The first gap of the optical superlattice 12 cos 8x − 6 cos 10x

An atom on the infinite line has H = −d²/dx² + V with V = 12 cos 8x − 6 cos 10x, of period π, in recoil units. Bound the gap between bands 1 and 2.

Bounds are rounded outwards (lower ones down, upper ones up). Percentages, and bounds on the gap for this V, come from the printed numbers.

V is even, so by Floquet theory gap n lies between the levels aₙ and bₙ that grow out of cos nx and sin nx. Here they are a₁ and b₁, of antiperiod π. Subdividing the period proves V ≥ v = −17, against −18 from the amplitudes alone.

a₁ is the lowest level among cos x, cos 3x, cos 5x, …, where
V cos x = 6 cos 7x + 3 cos 9x − 3 cos 11x
V cos 3x = 6 cos 5x − 3 cos 7x + 6 cos 11x − 3 cos 13x
V cos 5x = 6 cos 3x − 3 cos 5x + 6 cos 13x − 3 cos 15x
V cos 7x = 6 cos x − 3 cos 3x + 6 cos 15x − 3 cos 17x
V cos 9x = 3 cos x + 6 cos 17x − 3 cos 19x
Twice the mean of f(H − E)g, for f and g up to cos 9x, is the matrix

  [1 − E, 0, 0, 6, 3]
  [0, 9 − E, 6, −3, 0]
  [0, 6, 22 − E, 0, 0]
  [6, −3, 0, 49 − E, 0]
  [3, 0, 0, 0, 81 − E]

At E = 0.14 its pivots in Gaussian elimination (exact in sign) are 0.860, 8.86, 17.8, 5.75 and −5.77. As one is negative, min–max gives a₁ < 0.14. On the omitted waves H − E ≥ q² + v − E, where q ≥ 11 is the wave number. So the Schur complement is at least the matrix minus Σ uuᵀ/(q² + v − E), with u each wave's column of couplings. For the lower bound take E = 0.01:

omitted | u | denominator
cos 11x | (−3, 6, 0, 0, 0) | 121 − 17 − 0.01 = 103.99
cos 13x | (0, −3, 6, 0, 0) | 169 − 17 − 0.01 = 151.99
cos 15x | (0, 0, −3, 6, 0) | 225 − 17 − 0.01 = 207.99
cos 17x | (0, 0, 0, −3, 6) | 289 − 17 − 0.01 = 271.99
cos 19x | (0, 0, 0, 0, −3) | 361 − 17 − 0.01 = 343.99

The entries that change are
(1, 1): 0.99 − 9/103.99 ≈ 0.90345
(1, 2): 0 + 18/103.99 ≈ 0.17309
(2, 2): 8.99 − 36/103.99 − 9/151.99 ≈ 8.58460
(2, 3): 6 + 18/151.99 ≈ 6.11843
(3, 3): 21.99 − 36/151.99 − 9/207.99 ≈ 21.70987
(3, 4): 0 + 18/207.99 ≈ 0.08654
(4, 4): 48.99 − 36/207.99 − 9/271.99 ≈ 48.78383
(4, 5): 0 + 18/271.99 ≈ 0.06618
(5, 5): 80.99 − 36/271.99 − 9/343.99 ≈ 80.83148

The pivots become 0.903, 8.55, 17.3, 6.38 and 6.85. As none is negative, a₁ ≥ 0.01.

b₁ is the lowest level among sin x, sin 3x, sin 5x, …, where
V sin x = −6 sin 7x + 9 sin 9x − 3 sin 11x
V sin 3x = −6 sin 5x + 3 sin 7x + 6 sin 11x − 3 sin 13x
V sin 5x = −6 sin 3x + 3 sin 5x + 6 sin 13x − 3 sin 15x
V sin 7x = −6 sin x + 3 sin 3x + 6 sin 15x − 3 sin 17x
V sin 9x = 9 sin x + 6 sin 17x − 3 sin 19x
Up to sin 9x the matrix is

  [1 − E, 0, 0, −6, 9]
  [0, 9 − E, −6, 3, 0]
  [0, −6, 28 − E, 0, 0]
  [−6, 3, 0, 49 − E, 0]
  [9, 0, 0, 0, 81 − E]

At E = −0.73 its pivots are 1.73, 9.73, 25.0, 27.9 and −0.0635. As one is negative, b₁ < −0.73. For the lower bound take E = −0.85:

omitted | u | denominator
sin 11x | (−3, 6, 0, 0, 0) | 121 − 17 + 0.85 = 104.85
sin 13x | (0, −3, 6, 0, 0) | 169 − 17 + 0.85 = 152.85
sin 15x | (0, 0, −3, 6, 0) | 225 − 17 + 0.85 = 208.85
sin 17x | (0, 0, 0, −3, 6) | 289 − 17 + 0.85 = 272.85
sin 19x | (0, 0, 0, 0, −3) | 361 − 17 + 0.85 = 344.85

The entries that change are
(1, 1): 1.85 − 9/104.85 ≈ 1.764163
(1, 2): 0 + 18/104.85 ≈ 0.171674
(2, 2): 9.85 − 36/104.85 − 9/152.85 ≈ 9.447771
(2, 3): −6 + 18/152.85 ≈ −5.882237
(3, 3): 28.85 − 36/152.85 − 9/208.85 ≈ 28.571382
(3, 4): 0 + 18/208.85 ≈ 0.086186
(4, 4): 49.85 − 36/208.85 − 9/272.85 ≈ 49.644642
(4, 5): 0 + 18/272.85 ≈ 0.065970
(5, 5): 81.85 − 36/272.85 − 9/344.85 ≈ 81.691961

The pivots become 1.76, 9.43, 24.9, 27.7 and 0.809. As none is negative, b₁ ≥ −0.85.

So 0.74 ≤ a₁ − b₁ ≤ 0.99. With other numbers of waves in each sector:

waves | b₁ | a₁ | uncertainty/gap | time
1 | [−8.1, 1.1] | [−8.1, 1.1] | 2136% | 6 ms
2 | [−1.5, 1.1] | [−0.5, 1.1] | 487% | 3 ms
3 | [−1.5, 1.1] | [−0.5, 1.1] | 487% | 7 ms
4 | [−1.1, 0.3] | [−0.01, 0.25] | 193% | 7 ms
5 | [−0.85, −0.73] | [0.01, 0.14] | 29% | 2 ms
6 | [−0.8260, −0.8185] | [0.0357, 0.0402] | 1.4% | 9 ms
7 | [−0.8260, −0.8185] | [0.0358, 0.0395] | 1.3% | 2 ms
8 | [−0.8258, −0.8212] | [0.03606, 0.03641] | 0.57% | 11 ms
9 | [−0.82554, −0.82482] | [0.03606, 0.03633] | 0.11% | 7 ms
10 | [−0.825505, −0.825484] | [0.036079, 0.036105] | 0.0055% | 3 ms
11 | [−0.8255041, −0.8255012] | [0.0360805, 0.0360825] | 0.00057% | 8 ms

The gap therefore lies in [0.8615817, 0.8615866].

A band's Wannier function is centred on x = 0 if its two edges have the same parity, and on π/2 otherwise (Kohn, Zak). Certified with up to 24 waves, and rounded outwards:

band | bottom | top | centre
1 | a₀ ≥ −1.39 | b₁ ≤ −0.82 | π/2
2 | a₁ ≥ 0.03 | b₂ ≤ 2.29 | π/2
3 | a₂ ≥ 2.43 | a₃ ≤ 6.09 | 0

Changing one amplitude:

amplitude of cos 10x | a₁ − b₁
6 | [−0.862, −0.861]
0 | 0, as the period shortens
−3 | [0.434, 0.435]
−6 | [0.861, 0.862]
−12 | [1.65, 1.66]
−18 | [2.31, 2.32]